Raising a lower bound a few operators at a time: 6 electrons in 6 orbitals of ScOCl

ScOCl, linear at the metal. It lies along z. Bond lengths in Å: Sc–O 1.62. We keep 6 electrons in 6 localized RHF/def2-SVP orbitals, and freeze the other 40. Filled in the mean field: 1 = sp(O), 2 = πx(Sc–O), 3 = πy(Sc–O). Empty: 4 = dx²−y²(Sc), 5 = πx*(Sc–O), 6 = πy*(Sc–O).

Let a_p and b_p remove an up and a down electron from orbital p, and E_pq = a_p†a_q + b_p†b_q. Then H = Σ h_pq E_pq + ½ Σ (pq|rs) (E_pq E_rs − δ_qr E_ps) is defined by these rounded integrals, with h_pq = h_qp and (pq|rs) = (qp|rs) = (rs|pq). Any others are set to zero. That can drop small repulsion integrals. With that and the rounding, this H is only a model of the active space. Energies are in millihartree.
h11 = −4000, h22 = −3328, h33 = −3328, h44 = −1609, h55 = −1903, h66 = −1903, h25 = 602, h36 = 602
(11|11) = 845, (11|22) = 624, (11|33) = 624, (11|44) = 253, (11|55) = 354, (11|66) = 354, (22|22) = 624, (22|33) = 568, (22|44) = 313, (22|55) = 400, (22|66) = 381, (33|33) = 624, (33|44) = 313, (33|55) = 381, (33|66) = 400, (44|44) = 553, (44|55) = 490, (44|66) = 490, (55|55) = 526, (55|66) = 490, (66|66) = 526
(12|12) = 88, (13|13) = 88, (15|15) = 23, (16|16) = 23, (23|23) = 28, (24|24) = 4, (25|25) = 88, (26|26) = 7, (34|34) = 4, (35|35) = 7, (36|36) = 88, (45|45) = 18, (46|46) = 18, (56|56) = 18
(11|25) = −163, (11|36) = −163, (22|25) = −121, (22|36) = −103, (33|25) = −103, (33|36) = −121, (44|25) = 73, (44|36) = 73, (55|25) = 38, (55|36) = 33, (66|25) = 33, (66|36) = 38
(12|15) = −44, (12|24) = 5, (12|45) = 2, (13|16) = −44, (13|34) = −5, (13|46) = −2, (15|24) = −2, (15|45) = −2, (16|34) = 2, (16|46) = 2, (23|26) = −9, (23|35) = −9, (23|56) = 9, (24|45) = 7, (25|36) = 73, (26|35) = 7, (26|56) = 3, (34|46) = 7, (35|56) = 3

E₀ is the lowest energy of this finite-basis H for 6 electrons with total spin 0. ⟨H⟩ is linear in the moments γ_pq = ⟨E_pq⟩ and Γ(pq|rs) = ⟨E_pq E_rs⟩ − δ_qr γ_ps, the spin-free one- and two-electron reduced density matrices (RDMs). As H is real, we can take the state to be real, with γ_pq = γ_qp and Γ(pq|rs) = Γ(rs|pq) = Γ(qp|sr). Minimizing ⟨H⟩ over all values of the moments that meet a chosen set of necessary conditions is a semidefinite program, and gives a lower bound (the variational 2-RDM method, or bootstrap).

Our operators are the excitations E_pq, the triplet excitations M_pq = √6 b_p†a_q, the singlet pairs S_pq = b_q a_p + b_p a_q, the triplet pairs T_pq = √6 a_q a_p, the hole pairs S† and T†, and c_p = √2 a_p and c†. The square roots only clear fractions. Averaging a state over all directions of its spin leaves γ and Γ unchanged, so we always do so, for trial states too. Then γ and Γ determine the averages of our operators' products. Normal ordering gives
⟨E_pq†E_rs⟩ = δ_pr γ_qs + Γ(qp|rs)
⟨M_pq†M_rs⟩ = 3δ_pr γ_qs − Γ(qp|rs) − 2Γ(qs|rp)
⟨S_pq†S_rs⟩ = Γ(pr|qs) + Γ(ps|qr)
⟨T_pq†T_rs⟩ = Γ(pr|qs) − Γ(ps|qr)
For holes, add 2δ_pq w_rs + 2δ_rs w_pq − δ_ps w_rq − δ_rq w_ps to each Γ(pq|rs), where w = δ − γ.

The N-representability conditions that we impose are:
- Sum rules, two for the number of electrons and one for the total spin: R = Σ γ_pp − 6, R_pq = Σ_r Γ(pq|rr) − 5γ_pq and V_pq = Σ_r Γ(pr|rq) + γ_pq are zero.
- Box bounds: 0 ≤ γ_pp ≤ 2, 0 ≤ Γ(pp|qq) ≤ 4, and any other γ is within ±1 and Γ within ±2.
- ⟨A†A⟩ ≥ 0 for each single operator A above.
- The square O†O has ⟨O†O⟩ ≥ 0 for every real combination O of the operators in a chosen basis, so that their moment matrix ⟨A†B⟩ is positive semidefinite. It has a block for each type of operator, and the constant 1 counts as type E. Complete blocks give the P (S, T), Q (S†, T†) and G (E, M) conditions.

This H is small enough to diagonalize, so we do that first. To make a trial state, we take the main kets of the exact lowest state, and optimize and round their amplitudes. This trial state, which we don't normalize, gives an upper bound. In its kets, pq creates the singlet pair a_p†b_q† + a_q†b_p†, and pp creates a_p†b_p†.
ψ = 1000|11 22 33⟩ − 82|11 22 66⟩ − 82|11 33 55⟩ − 62|11 25 36⟩ + 38|11 22 36⟩ + 38|11 25 33⟩ + 22|11 25 66⟩ + 22|11 36 55⟩ − 9|22 33 55⟩ − 9|22 33 66⟩ + 7|11 23 56⟩ − 5|11 22 55⟩ − 5|11 33 66⟩ + 2|22 36 55⟩ + 2|25 33 66⟩ + |15 24 33⟩ − |16 22 34⟩
Its energy is U ≈ −12396.157, and its correlation energy, counted from its first ket, is 33. The orbitals hold 2.00, 1.96, 1.96, 0.00, 0.04 and 0.04 electrons. By the gap we mean U minus the lower bound, and by a gain or loss a rise or fall of the lower bound. We also solve with complete blocks beforehand, and use that bound and E₀ to judge our progress and decide when to stop.

We start with an empty basis. The bound is then −19780.

At each step we look for single operators or small groups that would rule out the current minimizer, and shortlist them, mainly by cheap estimates that use ψ. We try each candidate by solving again, and keep the one that raises the bound most per operator. Those that we show or work through are picked afterwards: the winner, and a sample that favours large gains and violations. Choices are made before rounding, and ties or very near ties are broken arbitrarily. Gains, losses and computed bounds follow from the rounded gaps, so a very small gain or loss shows as zero. Moments, matrix entries, weights and other diagnostics are each rounded from unrounded values, so they can disagree in the last digits, or show as zero when small. Numbers are computed in floating point unless they are called proved. Proved bounds are rounded outwards, and the windows between them come from the printed numbers, as do percentages. By the minimizer we mean the optimal moments, taken near their analytic centre if they aren't unique.

In tables, O combines the new operators, and perhaps some already in the basis, so that its square has a negative average at the minimizer.

Steps 1 to 13, showing only what we keep:
step | gap | add | O | ⟨O†O⟩ | in ψ | gain
1 | 7384 | E25, E36, E55 | E25 + E36 + E55 | −12 | 0.2 | 1521
2 | 5863 | E44 | E44 + 0.9 E36 | −3.4 | 0.04 | 1375
3 | 4488 | E66 | E66 + 0.8 E36 | −1.7 | 0.07 | 1062
4 | 3426 | E52 | E52 + E55 + 0.9 E25 | −5.2 | 1.9 | 738
5 | 2688 | E11 | E36 + E66 − 0.9 E11 + 0.7 E52 | −6.3 | 3.5 | 386
6 | 2302 | E63 | E36 + 0.7 E63 | −1.6 | 0.81 | 194
7 | 2108 | S11†, S22†, S33† | S11† + S22† + S33† | −24 | 0.1 | 408
8 | 1700 | S25†, S36† | S11† − S25† − S36† | −24 | 0.1 | 511
9 | 1189 | M11, M25 | M11 + M25 | −8.9 | 0.04 | 203
10 | 986 | M36 | M11 + M36 | −9.1 | 0.04 | 244
11 | 742 | S44†, S55†, S66† | S22† + 0.9 S44† + 0.9 S66† + 0.7 S55† | −24 | 7.9 | 282
12 | 460 | S14† | S14† + S22† | −8.0 | 0.03 | 56
13 | 404 | E22 | E36 + 0.8 E22 − 0.6 E11 | −2.5 | 0.30 | 55

The dual solution is a certificate: it writes ⟨H⟩ as the bound plus nonnegative terms, such as weighted squares. A term's slack is its value in ψ, so the slacks add up to the gap and show where the bound, or ψ, falls short. In a tight certificate, an operator's square can therefore have a large weight only if the operator nearly annihilates ψ. A certificate's split into squares isn't unique, so squares that we quote in different places can come from different splits.

Step 14. The gap is 349. We try 19 candidates, and show 9.
Terms with most slack, taking at most one from each block: the square of S44† + 0.97 S66† + 0.97 S55† + 0.54 S36† + … with weight 4.7 has 51; 24(2 − Γ(23|35)) has 49.
The off-diagonal moments that lower the minimizer's energy most, relative to ψ, are Γ(23|35) = 2 (−0.06 in ψ; coefficient −18 in ⟨H⟩, counting every term with this moment), Γ(23|62) = 2 (−0.06 in ψ; coefficient −18 in ⟨H⟩), Γ(23|56) = −2.00 (0.00 in ψ; coefficient 18 in ⟨H⟩) and Γ(26|35) = −2 (0.10 in ψ; coefficient 14 in ⟨H⟩).
add | O | ⟨O†O⟩ | in ψ | gain
E32, E35, E62 | E32 − E35 − 0.7 E62 | −8.8 | 1.2 | 117
M14 | M14 + M36 | −8.0 | 0.05 | 8
M22 | M22 + M36 | −8.2 | 0.10 | 49
M33 | M25 + M33 | −8.2 | 0.10 | 49
M33, M41 | M25 + M33 + 0.6 M41 | −16 | 2.3 | 65
M44 | M36 − M44 | −8.0 | 0.04 | 33
M52 | M36 − 0.5 M52 | −2.9 | 1.5 | 28
S23†, S26†, S35† | S23† − 0.7 S26† − 0.7 S35† | −5.8 | 0.02 | 100
S23†, S35† | S23† − S35† | −4.2 | 0.01 | 49
We keep M22, which flips the spin in πx(Sc–O).

Step 15. The gap is 300. We try 16 candidates, and show 8.
Slack in each block or other part of the certificate, leaving out any that rounds to zero: box bounds 239, single operators 3, E 3, M 2, S† 53.
(a) The minimizer has Γ(23|35) = 2 (−0.06 in ψ; coefficient −18 in ⟨H⟩), γ33 = 1.95, γ55 = 0.05, Γ(22|55) = 0.04, Γ(25|33) = 0.18, Γ(25|52) = 0.04 and Γ(33|33) = 1.93. For O = M25 + M33,
⟨O†O⟩ = [3γ55 − 2Γ(22|55) − Γ(25|52)] + [3γ33 − 3Γ(33|33)] − 2[2Γ(23|35) + Γ(25|33)] = 0.03 + 0.06 − 8.36 = −8.27, against 0.10 in ψ.
Adding M33 would constrain Γ(23|35), whose box-bound term has slack 49. It gains 50.
(b) The minimizer has Γ(23|35) = 2 (−0.06 in ψ; coefficient −18 in ⟨H⟩). For A = S23† and B = S35†,
⟨A†A⟩ = 2 − γ22 − γ33 + Γ(22|33) + Γ(23|32) = 0
⟨A†B⟩ = −γ25 + Γ(23|35) + Γ(25|33) = 2.11, ⟨B†B⟩ = 2 − γ33 − γ55 + Γ(33|55) + Γ(35|53) = 0.02
So O = A − B has ⟨O†O⟩ = −4.2, against 0.01 in ψ.
Adding S23† and S35† would constrain Γ(23|35), whose box-bound term has slack 49. They gain 50, though neither helps alone.
(c) The minimizer has Γ(24|45) = −2 (0.00 in ψ; coefficient 14 in ⟨H⟩), γ44 = 0.00, Γ(25|44) = 0.00 and Γ(44|44) = 0. For O = M25 − M44,
⟨O†O⟩ = [3γ55 − 2Γ(22|55) − Γ(25|52)] + [3γ44 − 3Γ(44|44)] + 2[2Γ(24|45) + Γ(25|44)] = 0.03 + 0.00 − 8.00 = −7.97, against 0.04 in ψ.
Adding M44 would constrain Γ(24|45), whose box-bound term has slack 16. It gains 33.
Gains from other candidates: M14 → 18; M33 and M41 → 73; M52 → 28; S23, S35 and S56 → 89; T23† and T35† → 47.
We keep M33, which flips the spin in πy(Sc–O).

Step 16. The gap is 250.1. We try 16 candidates.
Terms with most slack: the square of S44† + 0.97 S55† + 0.97 S66† + 0.54 S36† + … with weight 4.8 has 51; 14(2 + Γ(26|35)) has 29; 10(2 + Γ(12|24)) has 20.
Off the diagonal, the energy is lowered most by γ36 = 0.019 (0.049 in ψ; coefficient 1204 in ⟨H⟩), Γ(23|56) = −1.98 (0.00 in ψ; coefficient 18 in ⟨H⟩) and Γ(26|35) = −2 (0.10 in ψ; coefficient 14 in ⟨H⟩).
As a check, we then solve for each operator not yet in block M, with these gains: M12 → 0.0; M13 → 0.0; M14 → 28.0; M15 → 0.0; M16 → 0.0; M21 → 0.0; M23 → 0.0; M24 → 0.0; M26 → 0.0; M31 → 0.0; M32 → 0.0; M34 → 0.0; M35 → 0.0; M41 → 22.8; M42 → 0.0; M43 → 0.0; M44 → 31.7; M45 → 0.0; M46 → 0.0; M51 → 0.0; M52 → 28.0; M53 → 0.0; M54 → 0.0; M55 → 16.3; M56 → 0.0; M61 → 0.0; M62 → 0.0; M63 → 28.5; M64 → 0.0; M65 → 0.0; M66 → 16.9.
The best of these is also the best of our candidates. We keep M44, which flips the spin in dx²−y²(Sc). The new certificate has M44 in the square of M44 + 0.99 M11 − 0.06 M25 − 0.06 M36 + …, with weight 32, and its cross terms with M44 supply 8.0 of the coefficient 14 of Γ(24|45) in ⟨H⟩.

Step 17. The gap is 218.4. We try 14 candidates, and show 9.
Slack by part: box bounds 157, single operators 3, E 4, M 2, S† 52.
(a) The minimizer has Γ(12|45) = −2 (0.00 in ψ; coefficient 4 in ⟨H⟩) and Γ(15|42) = 2.00 (0.00 in ψ; coefficient −4 in ⟨H⟩). For A = T14† and B = T25†,
⟨A†A⟩ = 6 − 3γ11 − 3γ44 + Γ(11|44) − Γ(14|41) = 0
⟨A†B⟩ = Γ(12|45) − Γ(15|42) = −4.00, ⟨B†B⟩ = 6 − 3γ22 − 3γ55 + Γ(22|55) − Γ(25|52) = 0
So O = A + B has ⟨O†O⟩ = −8.0, against less than 0.01 in ψ.
Adding T14† and T25† would constrain Γ(12|45), whose box-bound term has slack 16. They gain 16.0.
(b) The minimizer has Γ(13|64) = 2 (0.00 in ψ; coefficient −4 in ⟨H⟩), γ44 = 0.00, γ66 = 0.05, Γ(11|44) = 0.00, Γ(14|41) = 0.00, Γ(14|63) = 0, Γ(33|66) = 0.04 and Γ(36|63) = 0.04. For O = M14 + M36,
⟨O†O⟩ = [3γ44 − 2Γ(11|44) − Γ(14|41)] + [3γ66 − 2Γ(33|66) − Γ(36|63)] − 2[2Γ(13|64) + Γ(14|63)] = 0.00 + 0.03 − 8.00 = −7.97, against 0.05 in ψ.
Adding M14 would constrain Γ(12|24), Γ(13|34), Γ(12|54) and Γ(13|64), whose box-bound terms have slack 20 + 20 + 8 + 8 = 56. It gains 28.0.
(c) The minimizer has Γ(26|35) = −2 (0.10 in ψ; coefficient 14 in ⟨H⟩), γ33 = 1.95, γ55 = 0.04, Γ(22|55) = 0.04, Γ(25|36) = −0.31 and Γ(25|52) = 0.04. For O = M25 − 0.5 M63,
⟨O†O⟩ = [3γ55 − 2Γ(22|55) − Γ(25|52)] + 0.25[3γ33 − 2Γ(33|66) − Γ(36|63)] + [Γ(25|36) + 2Γ(26|35)] = 0.00 + 1.43 − 4.31 = −2.88, against 1.5 in ψ.
Adding M63 would constrain Γ(26|35), whose box-bound term has slack 29. It gains 28.5.
Gains from other candidates: E21 and E24 → 26.0; M41 → 22.8; M52 → 28.1; S23 and S56 → 28.3; T14 and T25 → 16.0; T14† and T36† → 16.0.
We keep M63, which moves an electron from πy(Sc–O) to πy*(Sc–O) and flips its spin. To see why M36 and M63 go together, note that M36|11 22 66⟩ = −M63|11 22 33⟩. These kets have amplitudes −82 and 1000 in ψ, so they cancel in M36 − 0.082 M63. Its square averages to 0.0078 in ψ, against 0.045 for M36 alone. The new certificate has M63 in the square of M36 + 0.97 M11 + 0.76 M25 − 0.15 M63 + …, with weight 30, and its cross terms with M63 supply all of the coefficient 14 of Γ(26|35) in ⟨H⟩.

Step 18. The gap is 189.9. We try 14 candidates, and show 7.
(a) The minimizer has Γ(13|64) = 2 (0.00 in ψ; coefficient −4 in ⟨H⟩), γ44 = 0.00, γ66 = 0.05, Γ(11|44) = 0.00, Γ(14|41) = 0.00, Γ(14|63) = 0, Γ(33|66) = 0.03 and Γ(36|63) = 0.03. For O = M14 + M36,
⟨O†O⟩ = [3γ44 − 2Γ(11|44) − Γ(14|41)] + [3γ66 − 2Γ(33|66) − Γ(36|63)] − 2[2Γ(13|64) + Γ(14|63)] = 0.00 + 0.06 − 8.00 = −7.94, against 0.05 in ψ.
Adding M14 would constrain Γ(12|24), Γ(13|34), Γ(12|54), Γ(13|64) and Γ(16|34), whose box-bound terms have slack 20 + 20 + 8 + 8 + 8 = 64. It gains 32.0.
(b) The minimizer has Γ(15|24) = 2 (0.00 in ψ; coefficient −4 in ⟨H⟩) and Γ(16|34) = −2 (0.00 in ψ; coefficient 4 in ⟨H⟩). For A = M25, B = M36 and C = M41,
⟨A†A⟩ = 3γ55 − 2Γ(22|55) − Γ(25|52) = 0.06
⟨A†B⟩ = −2Γ(23|65) − Γ(25|63) = 0.05, ⟨B†B⟩ = 3γ66 − 2Γ(33|66) − Γ(36|63) = 0.04
⟨A†C⟩ = −Γ(14|25) − 2Γ(15|24) = −4, ⟨B†C⟩ = −Γ(14|36) − 2Γ(16|34) = 4, ⟨C†C⟩ = 3γ11 − 2Γ(11|44) − Γ(14|41) = 6.00
So O = A − B + 0.8C has ⟨O†O⟩ = −9.0, against 3.9 in ψ.
Adding M41 would constrain Γ(12|24), Γ(13|34), Γ(13|64), Γ(15|24) and Γ(16|34), whose box-bound terms have slack 20 + 20 + 8 + 8 + 8 = 64. It gains 22.6.
(c) The minimizer has Γ(12|24) = −2 (0.00 in ψ; coefficient 10 in ⟨H⟩), γ11 = 2.00, γ14 = 0.00, Γ(12|21) = −1.95 and Γ(24|42) = 0.00. For O = E21 + E24,
⟨O†O⟩ = [γ11 + Γ(12|21)] + [γ44 + Γ(24|42)] + 2[γ14 + Γ(12|24)] = 0.05 + 0.00 − 4.00 = −3.95, against 0.03 in ψ.
Adding E21 and E24 would constrain Γ(12|24), whose box-bound term has slack 20. They gain 25.9, though neither helps alone.
Gains from other candidates: T14 and T25 → 16.0; T14 and T36 → 16.0; T14† and T25† → 16.0; T14† and T36† → 16.0.
We keep M14, which moves an electron from dx²−y²(Sc) to sp(O) and flips its spin. Since M14 takes an electron from the nearly empty dx²−y²(Sc), it nearly annihilates ψ, and its square averages to about 0 there. The new certificate has M14 in the square of M14 + 0.16 M11 − 0.015 M22 + …, with weight 168, and its cross terms with M14 supply all of the coefficient 10 of Γ(12|24) in ⟨H⟩.

Step 19. The gap is 157.9. We try 15 candidates, and show 9.
Off the diagonal, the energy is lowered most by γ36 = 0.018 (0.049 in ψ; coefficient 1204 in ⟨H⟩), Γ(23|56) = −1.99 (0.00 in ψ; coefficient 18 in ⟨H⟩), γ25 = 0.022 (0.049 in ψ; coefficient 1204 in ⟨H⟩) and Γ(56|56) = −1.03 (0.00 in ψ; coefficient 18 in ⟨H⟩).
The minimizer has Γ(14|52) = 2 (0.00 in ψ; coefficient 0 in ⟨H⟩), Γ(14|63) = −2 (0.00 in ψ; coefficient 0 in ⟨H⟩), γ44 = 0.00, γ55 = 0.05, γ66 = 0.05, Γ(14|41) = 0.00, Γ(25|52) = 0.03, Γ(25|63) = 0.07 and Γ(36|63) = 0.03. For O = E14 − 0.7 E25 + 0.7 E36,
⟨O†O⟩ = [γ44 + Γ(14|41)] + 0.49[γ55 + Γ(25|52)] + 0.49[γ66 + Γ(36|63)] − 1.4Γ(14|52) + 1.4Γ(14|63) − 0.98Γ(25|63) = 0.00 + 0.04 + 0.04 − 2.80 − 2.80 − 0.07 = −5.59, against 0.01 in ψ.
Adding E14 would constrain Γ(14|22), Γ(14|52), Γ(14|63) and Γ(14|36), whose box-bound terms have slack 10 + 4 + 4 + 4 = 22. It gains 31.9.
Other candidates:
add | O | ⟨O†O⟩ | in ψ | gain
E12, E54 | E12 + E54 | −4.0 | <0.01 | 16.0
E41 | E36 − 0.8 E41 + 0.5 E52 | −3.2 | 1.6 | 26.1
M41, M55, M66 | M14 + 0.9 M55 − 0.9 M66 + 0.5 M41 | −20 | 1.6 | 12.5
M52 | M14 + 0.5 M52 | −2.6 | 1.5 | 6.9
M55 | M14 + M55 | −7.9 | 0.06 | 8.6
M66 | M14 − M66 | −7.9 | 0.06 | 8.6
T14, T25 | T14 + T25 | −8.0 | <0.01 | 15.9
T14†, T25† | T14† + T25† | −8.0 | <0.01 | 15.9
We keep E14, which moves an electron from dx²−y²(Sc) to sp(O). Since E14 takes an electron from the nearly empty dx²−y²(Sc), it nearly annihilates ψ, and its square averages to about 0 there. The new certificate has E14 in the square of E14 + 0.14 E44 − 0.08 E22 + 0.08 E11 + …, with weight 65.

Step 20. The gap is 126.0. We try 13 candidates, and show 7.
Slack by part: box bounds 64, single operators 3, E 3, M 4, S† 52.
Terms with most slack: the square of S44† + 0.98 S55† + 0.97 S66† + 0.55 S36† + … with weight 4.7 has 51; 8.0(2 + Γ(12|45)) has 16; 8.0(2 − Γ(13|46)) has 16.
(a) The minimizer has Γ(13|46) = 2 (0.00 in ψ; coefficient −4 in ⟨H⟩), γ33 = 1.95, γ44 = 0.00, Γ(13|31) = −1.95 and Γ(46|64) = 0. For O = E13 − E64,
⟨O†O⟩ = [γ33 + Γ(13|31)] + [γ44 + Γ(46|64)] − 2Γ(13|46) = 0.00 + 0.00 − 4.00 = −4.00, against less than 0.01 in ψ.
Adding E13 and E64 would constrain Γ(13|46), whose box-bound term has slack 16. They gain 16.0, though neither helps alone.
(b) The minimizer has Γ(15|54) = 2 (0.00 in ψ; coefficient −4 in ⟨H⟩), γ55 = 0.05, Γ(11|44) = 0.00, Γ(14|41) = 0.00, Γ(14|55) = 0.00 and Γ(55|55) = 0.02. For O = M14 + M55,
⟨O†O⟩ = [3γ44 − 2Γ(11|44) − Γ(14|41)] + [3γ55 − 3Γ(55|55)] − 2[Γ(14|55) + 2Γ(15|54)] = 0.00 + 0.09 − 8.00 = −7.91, against 0.06 in ψ.
Adding M55 would constrain Γ(15|54), whose box-bound term has slack 6. It gains 16.7.
Gains from other candidates: M41, M55 and M66 → 24.5; M52 → 10.9; M66 → 16.7; T14 and T25 → 16.0; T14 and T36 → 16.0.
We keep M55, which flips the spin in πx*(Sc–O). The sum M22 + M55 is √6 times the spin-lowering operator of πx(Sc–O) and πx*(Sc–O) together, whose spins largely cancel: its square averages to 0.0012 in ψ, against 0.061 for M55 alone. The new certificate has M55 in the square of M36 + 0.54 M11 + 0.46 M22 + 0.36 M55 + …, with weight 39.

Step 21. The gap is 109.3. We try 12 candidates, and show 7.
(a) The minimizer has Γ(15|24) = 2 (0.00 in ψ; coefficient −4 in ⟨H⟩), γ22 = 1.95, γ44 = 0.00, Γ(11|44) = 0.00, Γ(14|25) = 0.00, Γ(14|41) = 0.00, Γ(22|55) = 0.03 and Γ(25|52) = 0.03. For O = M14 + 0.5 M52,
⟨O†O⟩ = [3γ44 − 2Γ(11|44) − Γ(14|41)] + 0.25[3γ22 − 2Γ(22|55) − Γ(25|52)] − [Γ(14|25) + 2Γ(15|24)] = 0.00 + 1.44 − 4.00 = −2.56, against 1.5 in ψ.
Adding M52 would constrain Γ(15|24), whose box-bound term has slack 8. It gains 11.0.
(b) The minimizer has Γ(13|46) = 2 (0.00 in ψ; coefficient −4 in ⟨H⟩), γ33 = 1.96, Γ(13|31) = −1.96 and Γ(46|64) = 0. For O = E13 − E64,
⟨O†O⟩ = [γ33 + Γ(13|31)] + [γ44 + Γ(46|64)] − 2Γ(13|46) = 0.00 + 0.00 − 4.00 = −4.00, against less than 0.01 in ψ.
Adding E13 and E64 would constrain Γ(13|46), whose box-bound term has slack 16. They gain 16.0, though neither helps alone.
(c) The minimizer has Γ(12|45) = −2 (0.00 in ψ; coefficient 4 in ⟨H⟩) and Γ(15|42) = 2.00 (0.00 in ψ; coefficient −4 in ⟨H⟩). For A = T14† and B = T25†,
⟨A†A⟩ = 6 − 3γ11 − 3γ44 + Γ(11|44) − Γ(14|41) = 0
⟨A†B⟩ = Γ(12|45) − Γ(15|42) = −4.00, ⟨B†B⟩ = 6 − 3γ22 − 3γ55 + Γ(22|55) − Γ(25|52) = 0
So O = A + B has ⟨O†O⟩ = −8.0, against less than 0.01 in ψ.
Adding T14† and T25† would constrain Γ(12|45), whose box-bound term has slack 16. They gain 16.0.
Gains from other candidates: E31 and E46 → 15.6; T14 and T25 → 16.0; T14 and T36 → 16.0; T14† and T36† → 16.0.
We keep M52, which moves an electron from πx(Sc–O) to πx*(Sc–O) and flips its spin. Note that M25|11 33 55⟩ = −M52|11 22 33⟩. These kets have amplitudes −82 and 1000 in ψ, so they cancel in M25 − 0.082 M52. Its square averages to 0.0078 in ψ, against 0.045 for M25 alone. The new certificate has M52 in the square of M25 + 0.58 M11 + 0.4 M22 − 0.2 M14 − 0.08 M52 + …, with weight 63, and its cross terms with M52 supply all of the coefficient −4 of Γ(15|24) in ⟨H⟩.

Step 22. The gap is 98.3. We try 12 candidates, and show 8.
(a) The minimizer has Γ(13|46) = 2 (0.00 in ψ; coefficient −4 in ⟨H⟩), γ11 = 2.00, γ66 = 0.04, Γ(13|31) = −1.96 and Γ(46|64) = 0. For O = E31 − E46,
⟨O†O⟩ = [γ11 + Γ(13|31)] + [γ66 + Γ(46|64)] − 2Γ(13|46) = 0.04 + 0.04 − 4.00 = −3.92, against 0.07 in ψ.
Adding E31 and E46 would constrain Γ(13|46), whose box-bound term has slack 16. They gain 15.6, though neither helps alone.
(b) The minimizer has Γ(12|45) = −2 (0.00 in ψ; coefficient 4 in ⟨H⟩), Γ(15|42) = 2.00 (0.00 in ψ; coefficient −4 in ⟨H⟩), Γ(11|44) = 0.00, Γ(14|41) = 0.00, Γ(22|55) = 0.03 and Γ(25|52) = 0.03. For O = T14 + T25,
⟨O†O⟩ = [Γ(11|44) − Γ(14|41)] + [Γ(22|55) − Γ(25|52)] + 2[Γ(12|45) − Γ(15|42)] = 0.00 + 0.00 − 8.00 = −8.00, against less than 0.01 in ψ.
Adding T14 and T25 would constrain Γ(12|45), whose box-bound term has slack 16. They gain 15.9.
(c) The minimizer has γ22 = 1.96, γ44 = 0.00, Γ(12|21) = −1.96 and Γ(45|54) = 0. For O = E12 + E54,
⟨O†O⟩ = [γ22 + Γ(12|21)] + [γ44 + Γ(45|54)] + 2Γ(12|45) = 0.00 + 0.00 − 4.00 = −4.00, against less than 0.01 in ψ.
Adding E12 and E54 would constrain Γ(12|45), whose box-bound term has slack 16. They gain 16.0, though neither helps alone.
Gains from other candidates: E13 and E64 → 16.0; M12 and M54 → 15.9; T14 and T36 → 15.9; T14† and T25† → 15.9; T14† and T36† → 15.9.
We keep E12 and E54.

Step 23. The gap is 82.3. We try 14 candidates, and show 6.
Terms with most slack: the square of S44† + 0.97 S55† + 0.97 S66† + 0.55 S25† + … with weight 4.7 has 51; 8.0(2 − Γ(13|46)) has 16.
(a) The minimizer has Γ(13|46) = 2 (0.00 in ψ; coefficient −4 in ⟨H⟩) and Γ(16|43) = −2.00 (0.00 in ψ; coefficient 4 in ⟨H⟩). For A = T14† and B = T36†,
⟨A†A⟩ = 6 − 3γ11 − 3γ44 + Γ(11|44) − Γ(14|41) = 0
⟨A†B⟩ = Γ(13|46) − Γ(16|43) = 4.00, ⟨B†B⟩ = 6 − 3γ33 − 3γ66 + Γ(33|66) − Γ(36|63) = 0
So O = A − B has ⟨O†O⟩ = −8.0, against less than 0.01 in ψ.
Adding T14† and T36† gains 15.9.
(b) The minimizer has Γ(26|53) = 2 (0.00 in ψ; coefficient 14 in ⟨H⟩) and Γ(13|46) = 2 (0.00 in ψ; coefficient −4 in ⟨H⟩). For A = T36†, B = T14† and C = T25†,
⟨A†A⟩ = 6 − 3γ33 − 3γ66 + Γ(33|66) − Γ(36|63) = 0
⟨A†B⟩ = Γ(13|46) − Γ(16|43) = 4.00, ⟨B†B⟩ = 6 − 3γ11 − 3γ44 + Γ(11|44) − Γ(14|41) = 0
⟨A†C⟩ = Γ(23|56) − Γ(26|53) = −4.00, ⟨B†C⟩ = Γ(12|45) − Γ(15|42) = 0.00, ⟨C†C⟩ = 6 − 3γ22 − 3γ55 + Γ(22|55) − Γ(25|52) = 0
So O = A − 0.7B + 0.7C has ⟨O†O⟩ = −11, against less than 0.1 in ψ.
Adding T14†, T25† and T36† gains 23.9.
(c) The minimizer has Γ(13|46) = 2 (0.00 in ψ; coefficient −4 in ⟨H⟩). For A = M16 and B = M34,
⟨A†A⟩ = 3γ66 − 2Γ(11|66) − Γ(16|61) = 0
⟨A†B⟩ = −2Γ(13|46) − Γ(16|43) = −2.00, ⟨B†B⟩ = 3γ44 − 2Γ(33|44) − Γ(34|43) = 0
So O = A + B has ⟨O†O⟩ = −4.0, against less than 0.01 in ψ.
Adding M16 and M34 gains 16.0, though neither helps alone.
Gains from other candidates: E45 → 2.7; M31 and M46 → 14.8; T14 and T36 → 15.9.
We keep M16 and M34. The new certificate has M16 in the square of M16 + 0.44 M34, with weight 9.1.

Step 24. The gap is 66.3. We try 20 candidates, and show 7.
Slack by part: box bounds 8, single operators 3, E 2, M 1, S† 52.
(a) The minimizer has Γ(45|45) = −0.94 (0.00 in ψ; coefficient 18 in ⟨H⟩), γ44 = 0.00, γ55 = 0.04 and Γ(45|54) = 0. For O = E45 + E54,
⟨O†O⟩ = [γ55 + Γ(45|54)] + [γ44 + Γ(45|54)] + 2Γ(45|45) = 0.04 + 0.00 − 1.88 = −1.84, against 0.04 in ψ.
Adding E45 gains 2.7.
(b) The minimizer has Γ(56|56) = −1.04 (0.00 in ψ; coefficient 18 in ⟨H⟩), Γ(46|46) = −0.94 (0.00 in ψ; coefficient 18 in ⟨H⟩), Γ(44|44) = 0.00, Γ(55|55) = 0.01 and Γ(66|66) = 0.01. For O = S44 + S55 + S66,
⟨O†O⟩ = 2Γ(44|44) + 2Γ(55|55) + 2Γ(66|66) + 4Γ(45|45) + 4Γ(46|46) + 4Γ(56|56) = 0.00 + 0.02 + 0.02 − 3.76 − 3.76 − 4.16 = −11.64, against 0.1 in ψ.
Adding S44, S55 and S66 gains 43.1.
Gains from other candidates: E23 and E65 → 7.8; E32 and E56 → 7.8; M46 → 0.5; T25 and T36 → 8.0; T25† and T36† → 8.0.
We keep S44, S55 and S66. The new certificate has S55 in the square of S66 + S55 + 0.99 S44, with weight 4.1, and its cross terms with S55 supply 16 of the coefficient 18 of Γ(56|56) in ⟨H⟩.

Step 25. The gap is 23.15. We try 27 candidates, and show 6.
Slack by part: box bounds 8.0, single operators 2.9, E 3.9, M 0.9, S 0.3, S† 7.2.
Terms with most slack: 4.0(2 − Γ(26|53)) has 8; the square of S36† + S25† + 0.32 S33† + 0.32 S22† + … with weight 14 has 5; the square of E44 + 0.85 E25 + 0.84 E36 + 0.81 E55 + … with weight 165 has 3.2.
(a) The minimizer has Γ(26|53) = 2 (0.00 in ψ; coefficient 14 in ⟨H⟩), Γ(23|56) = −1.94 (0.00 in ψ; coefficient 18 in ⟨H⟩), Γ(22|55) = 0.04, Γ(25|52) = 0.04, Γ(33|66) = 0.04 and Γ(36|63) = 0.04. For O = T25 + T36,
⟨O†O⟩ = [Γ(22|55) − Γ(25|52)] + [Γ(33|66) − Γ(36|63)] + 2[Γ(23|56) − Γ(26|53)] = 0.00 + 0.00 − 7.88 = −7.88, against less than 0.01 in ψ.
Adding T25 and T36 gains 7.87.
(b) The minimizer has Γ(26|53) = 2 (0.00 in ψ; coefficient 14 in ⟨H⟩) and Γ(23|56) = −1.94 (0.00 in ψ; coefficient 18 in ⟨H⟩). For A = T25† and B = T36†,
⟨A†A⟩ = 6 − 3γ22 − 3γ55 + Γ(22|55) − Γ(25|52) = 0
⟨A†B⟩ = Γ(23|56) − Γ(26|53) = −3.94, ⟨B†B⟩ = 6 − 3γ33 − 3γ66 + Γ(33|66) − Γ(36|63) = 0
So O = A + B has ⟨O†O⟩ = −7.9, against less than 0.01 in ψ.
Adding T25† and T36† gains 7.87.
(c) The minimizer has γ55 = 0.06, γ66 = 0.06, Γ(26|62) = −0.06 and Γ(35|53) = −0.06. For O = E26 − E35,
⟨O†O⟩ = [γ66 + Γ(26|62)] + [γ55 + Γ(35|53)] − 2Γ(26|53) = 0.00 + 0.00 − 4.00 = −4.00, against 0.02 in ψ.
Adding E26 and E35 gains 8.00, though neither helps alone.
Gains from other candidates: M46 → 1.33; S25 → 3.49; S36 → 3.50.
We keep E26 and E35. The new certificate has E26 in the square of E26 − 0.77 E35, with weight 2.6.

If a square averages to −v at the minimizer, forcing it up to zero should raise the bound by about kv²/2, where k is its stiffness. A new operator often gains more than that, since it allows other squares too. One extra solve gives the stiffness of every square: 1/k = gᵀ(∇²Φ)⁻¹g, where g is the gradient of that average with respect to the independent moments, and Φ = −μ Σ log det is the interior-point solver's barrier, summed over the blocks and scalar inequalities, at the central path's point with μ = gap/200. These estimates can be a poor guide, so we leave them out at steps where box bounds account for much of the gap, and out of a step's table, or its set of worked examples, if that has an estimate far above the gap.

Step 26. The gap is 15.15. We try 29 candidates, and show 9.
Terms with most slack: the square of S36† + S25† + 0.32 S33† + 0.32 S22† + … with weight 14 has 5.4; the square of E44 + 0.85 E25 + 0.84 E36 + 0.81 E55 + … with weight 165 has 3.2.
(a) The minimizer has Γ(34|64) = −0.22 (0.00 in ψ; coefficient 14 in ⟨H⟩), γ44 = 0.00, γ66 = 0.06, Γ(33|44) = 0.00, Γ(34|43) = 0.00, Γ(44|66) = 0 and Γ(46|64) = 0. For O = M34 − 0.9 M46,
⟨O†O⟩ = [3γ44 − 2Γ(33|44) − Γ(34|43)] + 0.81[3γ66 − 2Γ(44|66) − Γ(46|64)] + 5.4Γ(34|64) = 0.00 + 0.15 − 1.19 = −1.04, against 0.09 in ψ.
Adding M46 would give the enlarged matrix the lowest eigenvalue −0.59, whose eigenvector's square has stiffness 11, which suggests a gain of 1.9. It gains 1.33.
(b) The minimizer has Γ(24|54) = −0.22 (0.00 in ψ; coefficient 14 in ⟨H⟩), Γ(22|55) = 0.04, Γ(25|52) = 0.04 and Γ(44|44) = 0.00. For O = S44 + 0.9 S25,
⟨O†O⟩ = 2Γ(44|44) + 0.81[Γ(22|55) + Γ(25|52)] + 3.6Γ(24|54) = 0.00 + 0.06 − 0.79 = −0.73, against 0.033 in ψ.
Adding S25 would give eigenvalue −0.50 and stiffness 120, so we expect 15. It gains 3.46.
(c) The minimizer has Γ(33|66) = 0.04 and Γ(36|63) = 0.04. For O = S44 + 0.9 S36,
⟨O†O⟩ = 2Γ(44|44) + 0.81[Γ(33|66) + Γ(36|63)] + 3.6Γ(34|64) = 0.00 + 0.06 − 0.79 = −0.73, against 0.033 in ψ.
Adding S36 would give eigenvalue −0.50 and stiffness 110, so we expect 14. It gains 3.47.
Gains from other candidates: E15 → 0.11; E24 and E45 → 1.33; E34 and E46 → 1.29; E42 → 0.54; S22 → 0.34; S23† and S56† → 2.40.
We keep S36, which takes a singlet pair from πy(Sc–O) and πy*(Sc–O).

Step 27. The gap is 11.68. We try 29 candidates, and show 7.
(a) The minimizer has Γ(24|54) = −0.23 (0.00 in ψ; coefficient 14 in ⟨H⟩), Γ(22|55) = 0.04, Γ(25|52) = 0.04 and Γ(44|44) = 0.00. For O = S44 + 0.9 S25,
⟨O†O⟩ = 2Γ(44|44) + 0.81[Γ(22|55) + Γ(25|52)] + 3.6Γ(24|54) = 0.00 + 0.06 − 0.83 = −0.77, against 0.033 in ψ.
Adding S25 would give eigenvalue −0.48 and stiffness 110, so we expect 13, except that a gain can't exceed the gap. It gains 3.81.
(b) The minimizer has Γ(22|33) = 3.78 (3.88 in ψ). For A = S23† and B = S56†,
⟨A†A⟩ = 2 − γ22 − γ33 + Γ(22|33) + Γ(23|32) = 0
⟨A†B⟩ = Γ(25|36) + Γ(26|35) = −0.27, ⟨B†B⟩ = 2 − γ55 − γ66 + Γ(55|66) + Γ(56|65) = 1.89
So O = A + 0.1B has ⟨O†O⟩ = −0.035, against 0.0038 in ψ.
Adding S23† and S56† would give eigenvalue −0.038 and stiffness 2200, so we expect 1.6. They gain 2.69, though neither helps alone.
(c) The minimizer has Γ(15|45) = 0.016 (0.000 in ψ; coefficient −4 in ⟨H⟩), Γ(15|51) = −0.056 (−0.035 in ψ; coefficient 23 in ⟨H⟩), γ44 = 0.002, γ55 = 0.056 and Γ(45|54) = 0.000. For O = E15 − 0.9 E54,
⟨O†O⟩ = [γ55 + Γ(15|51)] + 0.81[γ44 + Γ(45|54)] − 1.8Γ(15|45) = 0.000 + 0.002 − 0.029 = −0.027, against 0.0002 in ψ.
Adding E15 would give eigenvalue −0.016 and stiffness 180, so we expect 0.02. It gains 0.08.
Gains from other candidates: E24 and E45 → 1.98; E65 → 0.52; M24 and M45 → 2.03; S23†, S26† and S56† → 3.24.
We keep S25, which takes a singlet pair from πx(Sc–O) and πx*(Sc–O). The new certificate has S25 in the square of S44 + 0.63 S55 + 0.63 S66 + 0.58 S25 + 0.58 S36, with weight 6.6, and its cross terms with S25 supply 4.4 of the coefficient 18 of Γ(23|56) in ⟨H⟩.

With 40 operators added, the bound is −12404.03 and the gap is 7.87. We stop here to keep the program small.

To judge what completing one block would gain, we can add up kv²/2 over the negative eigenvectors that it would have at the last minimizer:
block | lowest eigenvalue | Σ kv²/2 | gain
E | −0.072 | 1.2 | 2.06
M | −0.17 | 1.5 | 6.44
S | −0.056 | 1.4 | 4.23
S† | −0.043 | 1.9 | 3.90
T | −0.061 | 1.6 | 1.56
T† | −0.061 | 1.8 | 1.73
Completing every block, which gives all of P, Q and G, would leave a gap of 0.262. Adding the T1 and T2 conditions as well, ⟨O†O + OO†⟩ ≥ 0 for every cubic O, would leave 0.053.

To see which of the first 18 choices still matter, we take each out of the final basis in turn:
operators | gain when added | loss if removed now
E25, E36, E55 | 1521 | 1208
E44 | 1375 | 1393
E66 | 1062 | 531
E52 | 738 | 37.5
E11 | 386 | 291.3
E63 | 194 | 37.6
S11†, S22†, S33† | 408 | 1007
S25†, S36† | 511 | 444
M11, M25 | 203 | 252.0
M36 | 244 | 65.7
S44†, S55†, S66† | 282 | 150.8
S14† | 56 | 75.9
E22 | 55 | 108.5
M22 | 49 | 13.97
M33 | 50 | 76.5
M44 | 31.7 | 16.63
M63 | 28.5 | 10.91
M14 | 32.0 | 87.6

For a proof in whole numbers, we take the conditions that we chose, and leave out operators or split blocks wherever that loses little. We then search for whole numbers near their sum-of-squares certificate for 40⟨H⟩, by lattice reduction and simulated annealing, having found nothing good enough for 4⟨H⟩, 10⟨H⟩ or 20⟨H⟩. Each Gram matrix Z below is given by its lower triangle. It is positive semidefinite, since in Gaussian elimination every pivot is positive, and so Σ Z_AB ⟨A†B⟩ ≥ 0.

E36: 7714
E25: 2477 7709
E44: 5992 5366 7082
E55: 4737 4292 3985 5860
E66: 3209 4361 4171 3263 2956
E14: 40 −40 185 −60 −140 1617
E11: −830 −1456 −354 −2458 −891 203 1496
E22: 386 1012 −142 2064 561 −200 −1396 1335
E52: 1389 996 1354 1077 839 40 −244 140 295
E63: 992 1391 1304 1039 933 −40 −294 190 263 295
Pivots: 7714, 6914, 714, 225, 15, 360, 5.5, 0.20, 0.14, 0.05

E12: 224
E54: 160 162
Pivots: 224, 48

E35: 1606
E26: −80 922
Pivots: 1606, 918

M11: 5918
M14: −173 3065
M25: 1093 −40 2589
M36: 1655 40 −191 1731
M22: 1113 −60 653 874 1139
M55: 381 80 111 593 823 706
M44: 1201 137 −66 504 253 169 376
M33: 124 140 271 281 250 156 42 121
M52: −153 40 −196 −52 −87 −32 −14 −31 18
M63: −167 −40 −88 −120 −86 −45 −36 −33 11 13
Pivots: 5918, 3060, 2387, 1162, 475, 11, 27, 5.6, 0.07, 0.06

M16: 2060
M34: 160 20
Pivots: 2060, 7.6

S44: 314
S36: 150 199
S66: 175 107 181
S55: 176 101 168 179
S25: 146 157 99 111 148
Pivots: 314, 127, 79, 22, 8.2

S11†: 8635
S14†: −471 2758
S33†: 880 −100 2194
S22†: 880 100 280 818
S36†: −880 240 −702 −180 368
S25†: −880 −80 −180 −267 203 241
S66†: 230 40 204 70 −72 −39 24
S55†: 230 −40 70 88 −41 −37 12 13
S44†: 0 3 40 40 −10 −6 5 4 3
Pivots: 8635, 2732, 2103, 703, 86, 19, 0.06, 0.12, 0.11

Single squares, with |O|² = O†O: 2204|M26|² + 904|M24|² + 1980|S23†|² + 2423|S13†|² + 4457|S12†|² + 1050|T46|² + 1892|T36|² + 1254|T36†|²
Sum rules: −69469 R + 13536 R11 + 280 R14 + 11992 R22 − 7760 R25 + 9249 R33 − 7816 R36 + 3051 R44 + 6302 R55 + 6526 R66 + 2352 V11 + 160 V14 + 934 V22 + 240 V25 − 794 V33 + 2432 V36 + 1142 V44 + 92 V55 + 628 V66
Subtract the averages of all these from 40⟨H⟩. For example, these coefficients of 40⟨H⟩ split as follows:
γ25: 48160 = 4178 (E) + 3726 (M) + 1216 (S†) + 39040 (sum rules)
γ36: 48160 = 1866 (E) + 1686 (M) + 3096 (S†) + 41512 (sum rules)
Γ(12|21): 3520 = 224 (E) + 4457 (single squares) − 4452 (M) + 3286 (sum rules) + 5 (remainder)
Γ(13|31): 3520 = 2423 (single squares) − 496 (M) + 1558 (sum rules) + 35 (remainder)
Γ(23|32): 1120 = 1980 (single squares) − 1000 (M) + 140 (sum rules)
Γ(25|36): 5840 = 5560 (E) + 280 (M)
The remainder is −495540 − 275γ11 + 36γ44 − 7Γ(11|22) + 15Γ(11|44) + 5Γ(12|21) + 35Γ(13|31) − Γ(22|33) + 75Γ(22|44) + 49Γ(22|55) + 8Γ(22|66) + 344Γ(33|44) + Γ(33|55) + 279Γ(44|44) + 2615Γ(44|55) + 631Γ(44|66) + 246Γ(55|66), which by the box bounds is at least −496202.
So E₀ ≥ −496202/40. The computed bound was −12404.03, so this shorter proof gives up 1.02.

With the trial state, we have proved −12405.05 ≤ E₀ ≤ −12396.15, a window of 8.90, or 27% of ψ's correlation energy. Our earlier diagonalization gave E₀ ≈ −12396.19, so the lower bound is off by 8.86 and the upper by 0.04.